The ground-state spin of Fe₈ as a sulfide-bridged doubly bridged double cubane

Sites 1, 2, 7, 8 are Fe³⁺ (s = 5/2); sites 3, 4, 5, 6 are Fe²⁺ (s = 2). H = Σ J Sᵢ·Sⱼ over 14 bonds (model values, cm⁻¹):
J = 200 on 1–2, 1–3, 1–4, 2–3, 2–4, 5–7, 5–8, 6–7, 6–8, 7–8
J = 100 on 3–6, 4–5
J = 50 on 3–4, 5–6
Without diagonalizing, which total spin from 0 to 18 has the least energy E(S)? M is the total Sᶻ.

Bounds are rounded outwards (lower ones down, upper ones up). Differences and the percentage come from the printed bounds.

Lieb–Mattis fails on the loop 1–2–3–1, with its 3 antiferromagnetic bonds. A best collinear state turns 3, 4, 7, 8 down and frustrates 1–2, 3–4, 5–6, 7–8, for an energy −11700 + 2×2900 = −5900 and |M| = 0.

S(A) sums the spins on the sites A, and a ⊗ b → c gives the sizes of two spins and of their sum. In a coupled state Sᵢ acts as gᵢS(A) (projection theorem), with g = 1 at first. Joining A to B adds the energy K times the product S(A)·S(B), where K = Σ J gᵢgⱼ over the bonds between them:
  Align S(3,4) to 4: g = 1/2, inner bonds 50×4 = 200.
  Align S(5,6) to 4: g = 1/2, inner bonds 50×4 = 200.
  S₇ with S₈, 5/2 ⊗ 5/2 → 3: product (12 − 8.75 − 8.75)/2 = −2.75, K = 200, energy −550; g scales by 1/2 and 1/2.
  S₁ with S₂, 5/2 ⊗ 5/2 → 4: product (20 − 8.75 − 8.75)/2 = 1.25, K = 200, energy 250; g scales by 1/2 and 1/2.
  S(5,6) with S(7,8), 4 ⊗ 3 → 1: product (2 − 20 − 12)/2 = −15, K = 4×200×(1/2)×(1/2) = 200, energy −3000; g scales by (20 − 15)/2 = 5/2 and −3/2.
  S(1,2) with S(5,6,7,8), 4 ⊗ 1 → 5: product (30 − 20 − 2)/2 = 4, K = 0, energy 0; g scales by (20 + 4)/30 = 4/5 and 1/5.
  S(1,2,5,6,7,8) with S(3,4), 5 ⊗ 4 → 1: product (2 − 30 − 20)/2 = −24, K = 4×200×(2/5)×(1/2) + 2×100×(1/4)×(1/2) = 185, energy −4440.
So min E ≤ 2×200 − 550 + 250 − 3000 − 4440 = −7340, with S = 1. A matrix-product state certifies E(0) ≤ −7600.2. Any sector with a lower bound above that is out.

Split H − 400M into solvable pieces, whose minima add up to a lower bound. M′ is a piece's own M:
  −150 S₃·S₄ is least at 2 ⊗ 2 → 4: 150×(−4) = −600; likewise S₅·S₆
  100 S₃·S₆ is least at 2 ⊗ 2 → 0: 100×(−6) = −600; likewise S₄·S₅
  100 S(1,2,3,4)² − 400M′ is least at spin 1: 100×2 − 400×1 = −200; likewise S(5,6,7,8)²
Bonds in several pieces get their full J: 200 − 150 = 50 on 3–4 (and bonds equivalent by symmetry). The pieces' fields total 400 on every site. Subtract the squares' s(s+1) terms, 5900. The sum is −2×600 − 2×600 − 2×200 − 5900 = −8700, so at M = S, E(S) ≥ −8700 + 400S. That reaches −7600.2 at S ≈ 2.75, and excludes S ≥ 3.

A moment bound minimizes ⟨H⟩ requiring only ⟨O†O⟩ ≥ 0 for spin polynomials O of a given degree (at degree 3, scalars and vectors on connected sites), and that S² acts as S(S+1) in the moments used. Optimality adds two facts about a sector's lowest state: ⟨[H, Sᵢ·Sⱼ×Sₖ]⟩ = 0, and ⟨[O, [H, O]]⟩ ≥ 0 for O = Σ c Sᵢ·Sⱼ. Certified bounds on E(S) (costs are for S = 0), with a dash where one wasn't run:
S | multiplets | degree 1 (7 moments, <0.1 s) ≥ | degree 2 (67, <0.1 s) ≥ | + optimality (67, <0.1 s) ≥ | + degree 3 (278, 0.7 s) ≥ | trial ≤
0 | 1650 | −8900.1 | −7627.4 | −7622.9 | −7607.4 | −7600.2
1 | 4735 | −8800.1 | −7527.4 | −7524.2 | −7501.2 | −7493.0
2 | 7221 | −8600.1 | −7320.2 | – | – | –
The spins not listed are already excluded.

Degree 1 removes none; degree 2 removes S = 1 and 2. E(0) is enclosed to 7.2 cm⁻¹ (0.095% of 7600.2). So the ground state has S = 0, as the collinear state suggests. The lowest level of another spin lies between −7501.2 + 7600.2 = 99 and −7493 + 7607.4 = 114.4 cm⁻¹ higher.

Uncertified, symmetrized ⟨Sᵢ·Sⱼ⟩ at S = 0 in the last relaxation (trial state in brackets), for one bond of each symmetry class: 0.55 (1.25) on 1–2, −4.68 (−4.85) on 1–3, 3.95 (3.96) on 3–4, −3.70 (−3.65) on 3–6.